Proving Temple's hypothesis for ¹A₁′, ³E₁′ and ³A₂″ in H₇⁵⁺ (pentagonal bipyramid, R = 2 bohr)

Two electrons move in the continuum around fixed nuclei: H(1) and H(2) are the poles of a pentagonal bipyramid with every edge R, and H(3), H(4), H(5), H(6) and H(7) go round its equator, where R = 2. In atomic units Ĥ = h₁ + h₂ + 1/r₁₂, with h = −∇²/2 − 1/r_H(1) − 1/r_H(2) − 1/r_H(3) − 1/r_H(4) − 1/r_H(5) − 1/r_H(6) − 1/r_H(7). Energies omit the nuclear repulsion, 15·1/2 + 1/2.103 + 5·1/3.236 ≈ 9.521. The point group is D5h, with H(1) at (0, 0, 1.05) and H(3) at (1.70, 0, 0) and the others placed by symmetry. In each of the sectors ¹A₁′ (totally symmetric), ³E₁′ (transforming like x) and ³A₂″ (transforming like z), the levels are E₀ ≤ E₁ ≤ …, with each multiplet counted once. How much repulsion must a bound on E₁ keep for Temple's inequality to bound E₀?

Bounds are rounded outwards (lower ones and ρ down, upper ones up). Gaps and widths come from the printed numbers, and the gaps are rounded up.

For a normalized ψ of K symmetrized correlated Gaussians, λ = ⟨Ĥ⟩ is an upper bound and r = (Ĥ − λ)ψ is the residual. If λ < ρ ≤ E₁, then (Ĥ − E₀)(Ĥ − ρ) ≥ 0, which gives Temple's E₀ ≥ λ − ‖r‖²/(ρ − λ). Even with half its kinetic energy, h is certified to stay above −4.4. So with T the electrons' kinetic energy and any s > 0, Ĥ + c ≥ (T + s)/2 for c = 8.8 + s/2. Dividing the product by Ĥ + c discounts the residual's short wavelengths, and gives the weighted bound E₀ ≥ λ − μ(ρ + c)/(ρ − λ) for a certified μ ≥ 2⟨r|(T + s)⁻¹|r⟩. Both norms are rounded up far enough to cover the rounding of λ.

The states of h below −1.16 are counted by the eigenvalues above 1 of its Birman–Schwinger kernel. Expanding that in 1428 Sturmians, with a bound on the rest, shows that eigenvalue number 27 is at most 0.967, so there are only 26: 5×a₁′ + 3×e₁′ + 3×a₂″ + 3×e₂′ + 2×e₁″ + e₂″. Gaussian orbitals |i⟩ approximate those, and e₁′ + a₂″ + e₂′ + a₁′ + e₁″ more, marked °, allow for correlation. Bounds on their residuals prove h ≥ Σ eᵢ|i⟩⟨i| − 1.16(1 − P), where P projects on all 34. These are the main ones used below, with their radius about the centre of charge, their mean inverse distance from each kind of centre (which shows where they sit) and their e:

orbital | √⟨r²⟩ | ⟨1/r_H(1)⟩ | ⟨1/r_H(3)⟩ | e
1a₁′ | 1.35 | 0.81 | 0.58 | −3.860
1e₁′ | 1.79 | 0.55 | 0.61 | −3.090
1a₂″ | 1.61 | 0.93 | 0.48 | −2.973
2a₁′ | 2.05 | 0.67 | 0.54 | −2.473
1e₂′ | 2.1 | 0.47 | 0.60 | −2.411
3a₁′ | 2.4 | 0.56 | 0.41 | −2.047
2a₂″ | 3.0 | 0.50 | 0.35 | −1.692
2e₁′ | 3.1 | 0.39 | 0.38 | −1.687
3e₁′ | 3.0 | 0.41 | 0.38 | −1.438
3a₂″ | 3.1 | 0.40 | 0.35 | −1.402
5a₁′ | 4.1 | 0.37 | 0.28 | −1.259
4e₁′° | 2.7 | 0.52 | 0.52 | −0.992
4a₂″° | 2.8 | 0.77 | 0.41 | −0.971

Without repulsion a configuration has its bare energy, the sum of its e. A state with an electron outside P is only known to lie above −3.860 − 1.16 = −5.020, a ceiling on every bound from these orbitals. Bazley's projection restores part of the repulsion: by Cauchy–Schwarz, 1/r₁₂ is at least the operator that is (Q r₁₂ Q)⁻¹ on a set Q of configurations and 0 elsewhere, so that replacement lowers every level. A bound is set either by an eigenvalue of the matrix inside Q or by something left outside. Q starts from the lowest two configurations. Each later step adds the lowest one outside if that holds the bound down, and otherwise the one that gains most at that step. The first few give a certificate: with their bare energies D on a diagonal and a rounded matrix M ≥ Q r₁₂ Q, completing squares in D + M⁻¹ − x leaves as many negative ones as there are eigenvalues below x. That is done with the exact M⁻¹ and shown rounded, without terms under 0.0005, and rounding M and x can leave it a little below the table's row for the same configurations. The conclusions use each table's last row, and not these short certificates. Each table also shows how far below λ the two bounds on E₀ fall with that ρ, rounded up.

¹A₁′ has 6·7/2 (a₁′⊗a₁′) + 4·5/2 (e₁′⊗e₁′) + 4·5/2 (a₂″⊗a₂″) + 4·5/2 (e₂′⊗e₂′) + 3·4/2 (e₁″⊗e₁″) + 1·2/2 (e₂″⊗e₂″) = 58 configurations. With K = 64 (99 s), λ = −7.0630594, ‖r‖² = 0.0363, s = 1, c = 9.3 and μ = 2.53×10⁻⁵.

added to Q | its bare energy | ρ set by | ρ | ρ − λ | Temple gap | weighted gap
nothing |  | 1a₁′ 2a₁′ | −6.333 | 0.7300594 | 0.0498 | 0.0001029
(1a₁′)² | −3.860 − 3.860 = −7.720 | 1a₁′ 2a₁′ | −6.333 | 0.7300594 | 0.0498 | 0.0001029
1a₁′ 2a₁′ | −3.860 − 2.473 = −6.333 | (1e₁′)² | −6.180 | 0.8830594 | 0.0412 | 0.0000894
(1e₁′)² | −3.090 − 3.090 = −6.180 | (1a₂″)² | −5.946 | 1.1170594 | 0.0325 | 0.0000760
(1a₂″)² | −2.973 − 2.973 = −5.946 | 1a₁′ 3a₁′ | −5.907 | 1.1560594 | 0.0314 | 0.0000743
1a₁′ 3a₁′ | −3.860 − 2.047 = −5.907 | Q's matrix | −5.890 | 1.1730594 | 0.0310 | 0.0000736
1e₁′ 2e₁′ | −3.090 − 1.687 = −4.777 | Q's matrix | −5.882 | 1.1810594 | 0.0308 | 0.0000733
all 58 |  | Q's matrix | −5.853 | 1.2100594 | 0.0300 | 0.0000721

Dropping the repulsion already gives ρ > λ. For the first three, with x = −5.889:

rows of M | rows of M⁻¹, to four decimals | diagonal of D + M⁻¹ − x
1.761  −0.349  0.422 | 0.6051  0.0723  −0.0955 | −1.2259
−0.349  2.219  −0.532 | 0.0723  0.4861  0.1004 | 0.0421
0.422  −0.532  2.272 | −0.0955  0.1004  0.4814 | 0.1904

The quadratic form is about −1.226(v₁ − 0.059v₂ + 0.078v₃)² + 0.198(v₃ + 0.479v₂)² + 0.0010v₂². Outside Q nothing is below (1a₂″)² at −5.946, so E₁ ≥ −5.946.

³E₁′ has 6·4 (a₁′⊗e₁′) + 4·4 (e₁′⊗e₂′) + 4·3 (a₂″⊗e₁″) + 4·3/2 (e₂′⊗e₂′) + 3·1 (e₁″⊗e₂″) = 61 configurations. With K = 64 (96 s), λ = −6.491785, ‖r‖² = 0.0480, s = 2, c = 9.8 and μ = 5.32×10⁻⁵.

added to Q | its bare energy | ρ set by | ρ | ρ − λ | Temple gap | weighted gap
nothing |  | 1e₁′ 2a₁′ | −5.563 | 0.928785 | 0.0517 | 0.000243
1a₁′ 1e₁′ | −3.860 − 3.090 = −6.950 | 1e₁′ 2a₁′ | −5.563 | 0.928785 | 0.0517 | 0.000243
1e₁′ 2a₁′ | −3.090 − 2.473 = −5.563 | 1a₁′ 2e₁′ | −5.547 | 0.944785 | 0.0509 | 0.000240
1a₁′ 2e₁′ | −3.860 − 1.687 = −5.547 | 1e₁′ 1e₂′ | −5.501 | 0.990785 | 0.0485 | 0.000231
1e₁′ 1e₂′ | −3.090 − 2.411 = −5.501 | 1a₁′ 3e₁′ | −5.298 | 1.193785 | 0.0403 | 0.000201
1a₁′ 3e₁′ | −3.860 − 1.438 = −5.298 | Q's matrix | −5.233 | 1.258785 | 0.0382 | 0.000194
1a₁′ 4e₁′° | −3.860 − 0.992 = −4.852 | Q's matrix | −5.226 | 1.265785 | 0.0380 | 0.000193
all 61 |  | Q's matrix | −5.212 | 1.279785 | 0.0376 | 0.000191

Dropping the repulsion already gives ρ > λ. For the first three, with x = −5.231:

rows of M | rows of M⁻¹, to four decimals | diagonal of D + M⁻¹ − x
2.40  −0.45  −0.35 | 0.4357  0.0674  0.0439 | −1.2833
−0.45  2.79  0.18 | 0.0674  0.3702  −0.0134 | 0.0382
−0.35  0.18  3.20 | 0.0439  −0.0134  0.3181 | 0.0021

The quadratic form is about −1.283(v₁ − 0.053v₂ − 0.034v₃)² + 0.0417(v₂ − 0.267v₃)² + 0.0006v₃². Outside Q nothing is below 1e₁′ 1e₂′ at −5.501, so E₁ ≥ −5.501.

³A₂″ has 6·4 (a₁′⊗a₂″) + 4·3 (e₁′⊗e₁″) + 4·1 (e₂′⊗e₂″) = 40 configurations. With K = 64 (89 s), λ = −6.3415174, ‖r‖² = 0.0299, s = 2, c = 9.8 and μ = 1.60×10⁻⁵.

added to Q | its bare energy | ρ set by | ρ | ρ − λ | Temple gap | weighted gap
nothing |  | 1a₁′ 2a₂″ | −5.552 | 0.7895174 | 0.0379 | 0.0000861
1a₁′ 1a₂″ | −3.860 − 2.973 = −6.833 | 1a₁′ 2a₂″ | −5.552 | 0.7895174 | 0.0379 | 0.0000861
1a₁′ 2a₂″ | −3.860 − 1.692 = −5.552 | 1a₂″ 2a₁′ | −5.446 | 0.8955174 | 0.0334 | 0.0000778
1a₂″ 2a₁′ | −2.973 − 2.473 = −5.446 | 1a₁′ 3a₂″ | −5.262 | 1.0795174 | 0.0277 | 0.0000673
1a₁′ 3a₂″ | −3.860 − 1.402 = −5.262 | Q's matrix | −5.226 | 1.1155174 | 0.0269 | 0.0000657
1a₁′ 4a₂″° | −3.860 − 0.971 = −4.831 | Q's matrix | −5.215 | 1.1265174 | 0.0266 | 0.0000652
1a₂″ 5a₁′ | −2.973 − 1.259 = −4.232 | Q's matrix | −5.212 | 1.1295174 | 0.0265 | 0.0000650
all 40 |  | Q's matrix | −5.203 | 1.1385174 | 0.0263 | 0.0000647

Dropping the repulsion already gives ρ > λ. For the first three, with x = −5.227:

rows of M | rows of M⁻¹, to four decimals | diagonal of D + M⁻¹ − x
2.24  −0.34  0.09 | 0.4544  0.0488  −0.0142 | −1.1516
−0.34  3.14  −0.10 | 0.0488  0.3241  0.0110 | −0.0009
0.09  −0.10  2.54 | −0.0142  0.0110  0.3946 | 0.1756

The quadratic form is about −1.152(v₁ − 0.042v₂ + 0.012v₃)² + 0.176(v₃ + 0.059v₂)² + 0.0005v₂². Outside Q nothing is below 1a₁′ 3a₂″ at −5.262, so E₁ ≥ −5.262.

Below, E₀ is enclosed by λ and the smallest gap. Separate Ritz calculations bound E₁ from above. The width of E₀'s enclosure is given relative to the ionization energy (the ion's ground energy, from a separate trial function, less this level's upper bound: −3.859 + 7.063 = 3.204 for ¹A₁′, −3.859 + 6.491 = 2.632 for ³E₁′, −3.859 + 6.341 = 2.482 for ³A₂″).

sector | leading configurations of E₀ → E₁ (uncertified) | E₀ | width | E₁ | E₁ − E₀
¹A₁′ | (1a₁′)² (96%) → 1a₁′ 2a₁′ (71%) | [−7.0631315, −7.0630594] | 0.0023% | [−5.853, −5.825] | [1.210, 1.239]
³E₁′ | 1a₁′ 1e₁′ (99%) → 1a₁′ 2e₁′ (96%) | [−6.491976, −6.491785] | 0.0073% | [−5.212, −5.185] | [1.279, 1.307]
³A₂″ | 1a₁′ 1a₂″ (99%) → 1a₁′ 2a₂″ (97%) | [−6.3415821, −6.3415174] | 0.0026% | [−5.203, −5.184] | [1.138, 1.158]

The second Ritz value of ψ's Gaussians, −5.804 in ¹A₁′, −5.163 in ³E₁′ and −5.152 in ³A₂″, is above E₁ and would be a false ρ. The lowest triplet is ³E₁′, as the same methods give ³A₂″ ≥ −6.3415821, ³A₁′ ≥ −5.879, ³E₂′ ≥ −5.827 and at least −5.736 in every other sector.